Bound states of a waveguide link with two leads

· ↑ · ·
· A B ·
← C D E

The lettered columns are 4, 5 and 5 wide, and the rows, from the top, 3 and 5 high. Each arrow continues its row or column to infinity. With hard walls, bound the eigenvalues λₙ of −∇² below the continuum.

Bounds are rounded outwards (lower ones down, upper ones up). Gaps and binding energies come from the printed numbers.

The leads are 4 and 5 wide, so the continuum's edge is π²/25 = 0.3947842. Cutting off the leads and separating these pieces, with Neumann conditions on all sides that aren't entirely wall, can only lower any level that lies below the edge:

piece | size | hard on | levels/π²
AC | 4×8 | bottom | 0 + (1/16)² = 1/256; 0 + (3/16)² = 9/256; too high: (1/4)² + (1/16)² = 17/256
BD | 5×8 | bottom, top | 0 + (1/8)² = 1/64; too high: (1/5)² + (1/8)² = 89/1600
E | 5×5 | right, bottom, top | too high: (1/10)² + (1/5)² = 1/20

With three values below 1/25, at most three levels lie there. Hard walls around ABCD (9×8, with 145/5184) prove at least one.

Cut each lead off. A hard wall at the cut raises the levels. A Robin wall with the coefficient κ = √(t − ε), where t is that lead's threshold, can only lower any level that lies below the energy ε. With ε at the edge, finite elements (Lehmann–Goerisch from below, Ritz from above) bracket the count:

lead kept, in widths | Robin levels ≥ | hard levels ≤ | count | time
0 | 0.2093, 0.4065 | 0.2537, 0.4866 | 1 | 0.2 s
1/2 | 0.2272, 0.4063 | 0.2320, 0.4409 | 1 | 0.2 s
3/2 | 0.2292, 0.4016 | 0.2294, 0.4190 | 1 | 0.3 s

Putting ε at the level gives the lower bound below, and trial tails that decay at the rate κ give the upper one. Binding is the edge minus the upper bound.

n | widest lead's κ | lower | upper | binding/edge | gap/binding
1 | 0.4067 | 0.229305 | 0.229307 | 41.9% | 0.0012%

So exactly one level lies below the edge. The maps give the trial probabilities in percent (uncertified).

n = 1, with 3% in the leads:
11 13  ·
30 41  2